Four estimates tested against bounds for the Bose–Hubbard model on a graph of seven sites and ten bonds

The bonds ⟨ij⟩ are 1–2, 1–3, 2–3, 2–4, 2–5, 2–6, 3–5, 3–6, 3–7, 4–7. N bosons have H = −Σ t(bᵢ†bⱼ + bⱼ†bᵢ) + Σ U nᵢ(nᵢ − 1)/2. On which side of the lowest eigenvalue E₀ do the usual estimates from three moments of a state φ fall?
  (a) N = 2; t = 1; U = −2; φ is built from a configuration of lowest energy
  (b) N = 2; t = 1; U = 4; φ is built from a configuration of lowest energy

Bounds are rounded outwards (lower ones down, upper ones up), while estimates and Ritz values are rounded to the nearest. Percentages come from the rounded numbers as printed.

(a) Use the symmetric wavefunction ψ of the N positions, labelled by the sites' occupations. A hop from a site with n bosons then carries a factor n. No off-diagonal element is positive, so by Perron–Frobenius some ground state is nonnegative and has every symmetry. Up to the site permutations (1 5 6), (1 5) and (2 3)(4 7), the amplitudes (with their weights) are ψ₁ on 2000000 (3), ψ₂ on 1100000 (12), ψ₃ on 1001000 (12), ψ₄ on 1000100 (6), ψ₅ on 0200000 (2), ψ₆ on 0110000 (2), ψ₇ on 0101000 (4), ψ₈ on 0100001 (4), ψ₉ on 0002000 (2), ψ₁₀ on 0001001 (2). The weight w counts the configurations that share an amplitude, times N!/Π nᵢ!. H is symmetric for the squared norm Σ wψ², and ⟨H⟩ = Σ wψ(Hψ)/Σ wψ². On the amplitudes, H acts as
  (Hψ)₁ = −2ψ₁ − 4ψ₂
  (Hψ)₂ = −ψ₁ − ψ₂ − ψ₃ − 2ψ₄ − ψ₅ − ψ₆
  (Hψ)₃ = −ψ₂ − ψ₃ − ψ₇ − ψ₈
  (Hψ)₄ = −4ψ₂
  (Hψ)₅ = −6ψ₂ − 2ψ₅ − 2ψ₆ − 2ψ₇
  (Hψ)₆ = −6ψ₂ − 2ψ₅ − 2ψ₈
  (Hψ)₇ = −3ψ₃ − ψ₅ − 2ψ₈ − ψ₉
  (Hψ)₈ = −3ψ₃ − ψ₆ − 2ψ₇ − ψ₁₀
  (Hψ)₉ = −2ψ₇ − 2ψ₉ − 2ψ₁₀
  (Hψ)₁₀ = −2ψ₈ − 2ψ₉

φ = (1, 0, 0, 0, 0, 0, 0, 0, 0, 0) has Hφ = (−2, −1, 0, 0, 0, 0, 0, 0, 0, 0) and H²φ = (8, 3, 1, 4, 6, 6, 0, 0, 0, 0). Its means of H, H² and H³ are −6/3, 24/3, −84/3, so its energy is η = −2, with variance σ² = 4 and third central moment κ = 4. In the span of φ and Hφ, the Ritz values are η + y ± √(y² + σ²) with y = κ/(2σ²), here −3/2 ± √(1/4 + 4) ≈ −3.562, 0.562, and φ's squared overlap with the lower state is p = [1 + y/√(y² + σ²)]/2 ≈ 0.621.

For any positive ψ, the lowest level is a weighted average of the entry-by-entry ratios Hψ/ψ, as the overlap of ψ with that nonnegative ground state shows. So the least ratio is a lower bound (Barta), while ⟨H⟩ is an upper bound. ψ = (22, 28, 11, 16, 59, 46, 20, 19, 12, 9) gives Hψ = (−156, −198, −78, −112, −418, −324, −142, −128, −82, −62), with ratios of about −7.09, −7.07, −7.09, −7, −7.08, −7.04, −7.1, −6.74, −6.83, −6.89. The least gives E₀ ≥ −71/10 = −7.1, and ⟨H⟩ = (−10296 − 66528 − 10296 − 10752 − 49324 − 29808 − 11360 − 9728 − 1968 − 1116)/(1452 + 9408 + 1452 + 1536 + 6962 + 4232 + 1600 + 1444 + 288 + 162) ≤ −7.0499.

Hence −7.1 ≤ E₀ ≤ −7.0499, a gap of 0.99% of the trial energy's depth below the best unsymmetrized configuration (at −2). Numerically (uncertified) E₀ ≈ −7.0512, so the lower bound has 97% of the slack.

Set against that enclosure, the estimates from φ (with the Ritz values and p unrounded) are
  Weinstein, η − σ: −4.000, above E₀
  Temple, η − σ²/(β − η) with the upper Ritz value for β: −3.562, above E₀
  Davidson, which multiplies the lower Ritz value's gain on η by 2 − p: −4.153, above E₀
  connected moments, η − σ⁴/κ: −6.000, above E₀
Temple's formula has returned the lower Ritz value, an upper bound: it needs a β that is at most the second level. Weinstein's interval η ± σ always holds some level, but here not the lowest.

(b) Now
  (Hψ)₁ = 4ψ₁ − 4ψ₂
  (Hψ)₂ = −ψ₁ − ψ₂ − ψ₃ − 2ψ₄ − ψ₅ − ψ₆
  (Hψ)₃ = −ψ₂ − ψ₃ − ψ₇ − ψ₈
  (Hψ)₄ = −4ψ₂
  (Hψ)₅ = −6ψ₂ + 4ψ₅ − 2ψ₆ − 2ψ₇
  (Hψ)₆ = −6ψ₂ − 2ψ₅ − 2ψ₈
  (Hψ)₇ = −3ψ₃ − ψ₅ − 2ψ₈ − ψ₉
  (Hψ)₈ = −3ψ₃ − ψ₆ − 2ψ₇ − ψ₁₀
  (Hψ)₉ = −2ψ₇ + 4ψ₉ − 2ψ₁₀
  (Hψ)₁₀ = −2ψ₈ − 2ψ₉

φ = (0, 1, 0, 0, 0, 0, 0, 0, 0, 0) has Hφ = (−4, −1, −1, −4, −6, −6, 0, 0, 0, 0) and H²φ = (−12, 26, 2, 4, −6, 18, 9, 9, 0, 0). Its means of H, H² and H³ are −12/12, 312/12, −432/12, so η = −1, with σ² = 25 and κ = 40. The Ritz values are −1/5 ± √(16/25 + 25) ≈ −5.264, 4.864, and p ≈ 0.579.

ψ = (15, 36, 19, 24, 39, 59, 28, 31, 9, 14) gives Hψ = (−84, −216, −114, −144, −234, −356, −167, −186, −48, −80), with ratios of about −5.6, −6, −6, −6, −6, −6.03, −5.96, −6, −5.33, −5.71. The least gives E₀ ≥ −356/59 ≥ −6.0339, and ⟨H⟩ = (−3780 − 93312 − 25992 − 20736 − 18252 − 42008 − 18704 − 23064 − 864 − 2240)/(675 + 15552 + 4332 + 3456 + 3042 + 6962 + 3136 + 3844 + 162 + 392) ≤ −5.9911.

Hence −6.0339 ≤ E₀ ≤ −5.9911, a gap of 0.71% of the trial energy's depth below the best unsymmetrized configuration (at 0). Numerically E₀ ≈ −5.9919, so the lower bound has 98% of the slack.

Set against that enclosure, the estimates from φ (with the Ritz values and p unrounded) are
  Weinstein: −6.000, undecided
  Temple: −5.264, above E₀
  Davidson: −7.059, below E₀
  connected moments: −16.625, below E₀